Li²⁺ in a spherical cavity with a harmonic potential and a Robin wall: Temple and Lehmann bounds

In atomic units, H = −½∇² − 3/r + 0.125r² acts in the 3D continuum region r < 3, with ∂ψ/∂r = −½ψ at r = 3. Enclose E, the lowest level with ℓ = 1. Levels are counted within that sector.

Bounds, including intermediate ones, are rounded outwards (lower ones down, upper ones up). Gaps and percentages come from the printed numbers.

If E < ρ ≤ E₂, the second level, then (H − E)(H − ρ) ≥ 0. That gives Temple's E ≥ ⟨H⟩ − variance/(ρ − ⟨H⟩) whenever ⟨H⟩ < ρ. A polynomial with one node whose local energy Hψ/ψ is proved to exceed 0.47 shows that E₂ does too. Rounding down, take ρ = 0.4.

Put r = 3x and write the radial function as r f(x). On 0 < x < 1,
  Hf = [−4x f″ − 16f′ − (72 − 81x³)f]/(72x).
The measure is x⁴ dx, and f needs f′(1) = −(5/2)f(1). The first three basis functions are
  f₁ = 7 − 5x,  Hf₁ = −(53/9)/x + 5 + (63/8)x² − (45/8)x³
  f₂ = 9x − 7x²,  Hf₂ = −2/x − 46/9 + 7x + (81/8)x³ − (63/8)x⁴
  f₃ = 11x² − 9x³,  Hf₃ = −55/9 − 2x + 9x² + (99/8)x⁴ − (81/8)x⁵
i, j | ⟨fᵢ, fⱼ⟩ | ⟨fᵢ, Hfⱼ⟩ | ⟨Hfᵢ, Hfⱼ⟩
1, 1 | 179/105 | −41/96 | 1161365/1197504
1, 2 | 81/56 | −1579/8640 | 6798299/7983360
2, 2 | 319/252 | 7/495 | 42961903/51891840
1, 3 | 5/4 | −841/20790 | 3815237/4717440
2, 3 | 403/360 | 14711/110880 | 89729051/103783680
3, 3 | 499/495 | 15983/65520 | 25400663/25945920

Alone, f₁ has ⟨H⟩ = −1435/5728 ≈ −0.2505 and variance 0.5061. Subtracting 0.5061/0.6505 ≈ 0.7780 gives E ≥ −1.029.
The 2×2 secular equation ε² − 0.184606ε − 0.598860 ≈ 0 has roots −0.68704 and 0.87165 (rounded up), so E ≤ −0.68704. Lehmann's vector, which maximizes the Temple bound, is near
  f = 2f₁ − f₂ = 14 − 19x + 7x²,
  Hf = −(88/9)/x + 136/9 − 7x + (63/4)x² − (171/8)x³ + (63/8)x⁴,
with ⟨H⟩ ≈ −0.419 and variance 0.3903. Subtracting 0.3903/0.819 ≈ 0.477 gives E ≥ −0.896.
The 3×3 secular equation ε³ − 2.96435ε² − 1.41042ε + 1.36134 ≈ 0 has roots −0.81509, 0.51100 and 3.2685 (rounded up), so E ≤ −0.81509. Lehmann's vector is near
  f = 4f₁ − 4f₂ + f₃ = 28 − 56x + 39x² − 9x³,
  Hf = −(140/9)/x + 103/3 − 30x + (81/2)x² − 63x³ + (351/8)x⁴ − (81/8)x⁵,
with ⟨H⟩ = −80551/139776 ≈ −0.576 and variance 0.2885. Subtracting 0.2885/0.976 ≈ 0.296 gives E ≥ −0.872.

More polynomials close the gap, which is given relative to Δ = E₂ − E ≈ 1.31:
functions | Ritz upper | Temple with Ritz's vector | Lehmann lower | gap/Δ | seconds
1 | −0.25 | −1.03 | −1.03 | 0.60 | 0.002
2 | −0.68 | −1.08 | −0.88 | 0.15 | 0.003
3 | −0.815 | −0.950 | −0.872 | 0.044 | 0.003
4 | −0.835 | −0.852 | −0.851 | 0.012 | 0.005
6 | −0.837294 | −0.837342 | −0.837334 | 3.1e-5 | 0.009
8 | −0.837296326 | −0.837296440 | −0.837296411 | 6.5e-8 | 0.01

At ρ = 0.4, raising the lower bound from −0.872 to −0.837296411 closes 61% of the 3-function gap.

Local-energy bounds on the lowest level at four values of ℓ:
ℓ | lower | upper
0 | −4.4591 | −4.4590
1 | −0.8373 | −0.8372
2 | 0.1757 | 0.1758
3 | 0.9370 | 0.9371
So E lies above the lowest level of ℓ = 0, and below every level of ℓ = 2 and 3.